Barta bounds for the odd (0,0) level of charges 2 and 1 in a plane at R = 0.8

An electron in ℝ² has H = −½Δ − 2/r_A − 1/r_B in atomic units, with A and B fixed 0.8 apart. With ξ = (r_A+r_B)/0.8 and η = (r_B−r_A)/0.8, the odd (0,0) state is y f(ξ)g(η), y being the coordinate across the axis, where f has no node and g has no node. We enclose its energy E without any integral.

Bounds are rounded outwards (lower ones down, upper ones up). Gaps come from the printed bounds.

The atomic ψ = y exp(−(4/3)r_A) has Hψ/ψ = −8/9 − 1/r_B, which has no floor. With both cusps, y exp(−(4/3)r_A − (2/3)r_B) has Hψ/ψ = −10/9 − (8/9)cos θ, where AB subtends θ at the electron, so −2 ≤ E ≤ −2/9.

For E = −(25/8)p², 2r_Ar_B(H−E) acts on fg as the sum of
X = −(ξ²−1)∂² − 3ξ∂ + p²(ξ²−1) − 2.4ξ and Y = −(1−η²)∂² + 3η∂ + p²(1−η²) − 0.8η.
X's lowest eigenvalue α and Y's lowest β grow with p and cancel at this level, so α + β ≥ 0 at some p proves E ≥ −(25/8)p². By Barta's inequality they lie within the ranges of Xf/f and Yg/g for positive trial functions.

From below, take p = 0.747, t = (ξ−1)/(ξ+1) in [0,1), and f = (ξ+1)^(0.107) e^(−0.747ξ)h(t). Then Xf/f has the term (1.494×1.607 − 2.4)ξ ≥ 0.000858, and the rest is −0.3204 − 0.0649t − [t(1−t)²h″ + (1.5 − 4.774t + 0.286t²)h′]/h. Put h = exp(∫v dt) with v = 0.014. That makes the rest
−0.3414 + 0.0017t − 0.0036t² − 0.0002t³,
whose turning and end values are −0.3414 at t = 0, −0.3412 at 0.23 and −0.3435 at 1. Adding the ξ term's 0.000858, α ≥ −0.343.
Put g = exp(∫v dη) with v = 0.277 + 0.125η. Then Yg/g = 0.5580 − 0.8η − 0.5580η² − (1−η²)(0.2017 + 0.0693η + 0.0156η²) + 3η(0.277 + 0.125η)
= 0.3563 − 0.0383η + 0.0031η² + 0.0693η³ + 0.0156η⁴,
whose turning and end values are 0.3440 at η = −1, 0.3685 at −0.48, 0.3463 at 0.39 and 0.4060 at 1. So β ≥ 0.344, α + β ≥ 0.001, and E ≥ −(25/8)(0.747)² ≥ −1.744. Here and below, coefficients are shown rounded, but each step and value uses the exact ones.

From above, take p = 0.74, and f = (ξ+1)^(0.12) e^(−0.74ξ)h(t). Then Xf/f has the term (1.48×1.62 − 2.4)ξ ≤ −0.0024, and the rest is −0.3576 − 0.0744t − [t(1−t)²h″ + (1.5 − 4.72t + 0.26t²)h′]/h. Put h = exp(∫v dt) with v = 0.02. That makes the rest
−0.3876 + 0.0196t − 0.0044t² − 0.0004t³,
which runs from −0.3876 at t = 0 to −0.3728 at 1. Adding the ξ term's −0.0024, α ≤ −0.375.
Put g = exp(∫v dη) with v = 0.28 + 0.11η. Then Yg/g = 0.5476 − 0.8η − 0.5476η² − (1−η²)(0.1884 + 0.0616η + 0.0121η²) + 3η(0.28 + 0.11η)
= 0.3592 − 0.0216η − 0.0413η² + 0.0616η³ + 0.0121η⁴,
whose turning and end values are 0.2900 at η = −1, 0.3614 at −0.19, 0.3462 at 0.57 and 0.3700 at 1. So β ≤ 0.370, α + β ≤ −0.005, and E ≤ −(25/8)(0.74)² ≤ −1.711.

At p = 0.747, α's floor −0.343 becomes −0.385 without the coefficient 0.014. At p = 0.747, β's floor 0.344 becomes −0.43 without the coefficient 0.277 and −0.04 without the coefficient 0.125. Without (ξ+1)^(0.107), Xf/f would fall like −0.159ξ and give no bound.

Tuning p and the polynomials in the two exponents, of the listed degrees in t and η, gives these bounds on E. It starts from a fit to the finite-difference results below. The slack is how far the floors lie under α and β at the true p.
degrees | lower | upper | gap/(−E) | slack under α, β | time
0, 0 | −2.82 | −1.41 | 81% | 0.05, 1 | 4 ms
0, 1 | −2.01 | −1.65 | 21% | 0.05, 0.4 | 30 ms
1, 2 | −1.741 | −1.725 | 0.92% | 0.0008, 0.01 | 70 ms
1, 3 | −1.7330 | −1.7317 | 0.075% | 0.0008, 0.0003 | 60 ms
2, 4 | −1.73237 | −1.73216 | 0.012% | 2×10⁻⁵, 0.0001 | 70 ms
3, 6 | −1.7322686 | −1.7322656 | 0.00017% | 2×10⁻⁶, 1×10⁻⁶ | 90 ms

Finite differences, uncertified, give E ≈ −1.73227 and α = −β ≈ −0.3562. At degree 2, the best Yg/g touches its floor at −1.00 (weight 0.17) and 0.39 (weight 0.83), the weights being the Lagrange multipliers of the search for the highest floor. As a distribution these have ⟨η⟩ = 0.15 and ⟨η²⟩ = 0.30, against the true 0.14 and 0.27.